An exotic atom with four K⁻ and three π⁻ around a charge 8

Four K⁻ and three π⁻, with masses rounded to 7/2 and 1, move in the continuum around a fixed point charge, with Coulomb forces alone: H = Σ (pᵢ²/(2mᵢ) − 8/rᵢ) + Σ 1/rᵢⱼ. The K⁻ are bosons. The π⁻ are bosons. Bound the lowest energy E.

Final and intermediate bounds are rounded outwards (lower ones down, upper ones up). Gaps come from the printed bounds.

1. No repulsion. The 1s orbitals have exponents 28 and 8 and energies −112 and −32, so E ≥ −4·112 − 3·32 = −544.

2. Pair projections. By Cauchy–Schwarz, 1/rᵢⱼ is at least 1/⟨rᵢⱼ⟩ times the projector on both being in 1s. For 1s exponents a and b, ⟨r⟩ = 3/(2a) + 3/(2b) − (3a² + 7ab + 3b²)/(2(a + b)³). With lengths in units of 1/8:
K⁻K⁻: ⟨r⟩ = 35/(16·(7/2)) = 0.625, and 8/0.625 = 12.8
K⁻π⁻: ⟨r⟩ = 3/7 + 3/2 − (3·(7/2)² + 7·(7/2) + 3·1²)/(2·(9/2)³) ≤ 1.577, and 8/1.577 ≥ 5.07
π⁻π⁻: ⟨r⟩ = 35/16 ≤ 2.188, and 8/2.188 ≥ 3.65
Leaving 1s costs at least 84 for K⁻ and 24 for π⁻. The projectors commute, so it's enough to list the extra energy by how many of each species stay in 1s:
(4, 3): 6·12.8 + 12·5.07 + 3·3.65 = 148.59
(4, 2): 24 + 6·12.8 + 8·5.07 + 3.65 = 145.01
(4, 1): 2·24 + 6·12.8 + 4·5.07 = 145.08
(4, 0): 3·24 + 6·12.8 = 148.8
(3, 3): 84 + 3·12.8 + 9·5.07 + 3·3.65 = 178.98
(3, 2): 84 + 24 + 3·12.8 + 6·5.07 + 3.65 = 180.47
(3, 1): 84 + 2·24 + 3·12.8 + 3·5.07 = 185.61
In all other cases the excitations alone cost more than the first row. The least is at (4, 2), so E ≥ −544 + 145.01 ≥ −399.0.

3. A trial state. The orbital e^(−ar) has ⟨p²⟩ = a² and ⟨1/r⟩ = a, and repels e^(−br) by ab(a² + 3ab + b²)/(a + b)³. Use e^(−25r) for K⁻ and e^(−4r) for π⁻.
K⁻: 25²/7 − 8·25 ≤ −110.7
π⁻: 4²/2 − 8·4 = −24
K⁻K⁻: ⟨1/r⟩ = 5·25/8 ≤ 15.63
K⁻π⁻: ⟨1/r⟩ = 25·4·(25² + 3·25·4 + 4²)/29³ ≤ 3.86
π⁻π⁻: ⟨1/r⟩ = 5·4/8 = 2.5
E ≤ −4·110.7 − 3·24 + 6·15.63 + 12·3.86 + 3·2.5 = −367.2.

Result: −399.0 ≤ E ≤ −367.2. The gap is 18.0% of the trial energy's rise above step 1, 176.8. The trial orbitals correspond to charges of about 7.14 for K⁻ and 4.00 for π⁻. Step 2 is limited by the escape of one π⁻ from 1s, which saves 3.58 against (4, 3).

Second case. Four K⁻ and three π⁻, with masses rounded to 7/2 and 1, move in the continuum around a fixed point charge, with Coulomb forces alone: H = Σ (pᵢ²/(2mᵢ) − 30/rᵢ) + Σ 1/rᵢⱼ.

1. No repulsion. The 1s orbitals have exponents 105 and 30 and energies −1575 and −450, so E ≥ −4·1575 − 3·450 = −7650.

2. Pair projections. With lengths in units of 1/30:
K⁻K⁻: ⟨r⟩ = 35/(16·(7/2)) = 0.625, and 30/0.625 = 48
K⁻π⁻: ⟨r⟩ = 3/7 + 3/2 − (3·(7/2)² + 7·(7/2) + 3·1²)/(2·(9/2)³) ≤ 1.577, and 30/1.577 ≥ 19.02
π⁻π⁻: ⟨r⟩ = 35/16 ≤ 2.188, and 30/2.188 ≥ 13.71
Leaving 1s costs at least 1181.2 for K⁻ and 337.5 for π⁻.
(4, 3): 6·48 + 12·19.02 + 3·13.71 = 557.37
(4, 2): 337.5 + 6·48 + 8·19.02 + 13.71 = 791.37
(3, 3): 1181.2 + 3·48 + 9·19.02 + 3·13.71 = 1537.51
In all other cases the excitations alone cost more than the first row. The least is at (4, 3), so E ≥ −7650 + 557.37 ≥ −7092.7.

3. A trial state. Use e^(−101r) for K⁻ and e^(−26r) for π⁻.
K⁻: 101²/7 − 30·101 ≤ −1572.7
π⁻: 26²/2 − 30·26 = −442
K⁻K⁻: ⟨1/r⟩ = 5·101/8 ≤ 63.13
K⁻π⁻: ⟨1/r⟩ = 101·26·(101² + 3·101·26 + 26²)/127³ ≤ 24.05
π⁻π⁻: ⟨1/r⟩ = 5·26/8 = 16.25
E ≤ −4·1572.7 − 3·442 + 6·63.13 + 12·24.05 + 3·16.25 ≤ −6900.6.

Result: −7092.7 ≤ E ≤ −6900.6. The gap is 25.6% of the trial energy's rise above step 1, 749.4. The trial orbitals correspond to charges of about 28.9 for K⁻ and 26.0 for π⁻.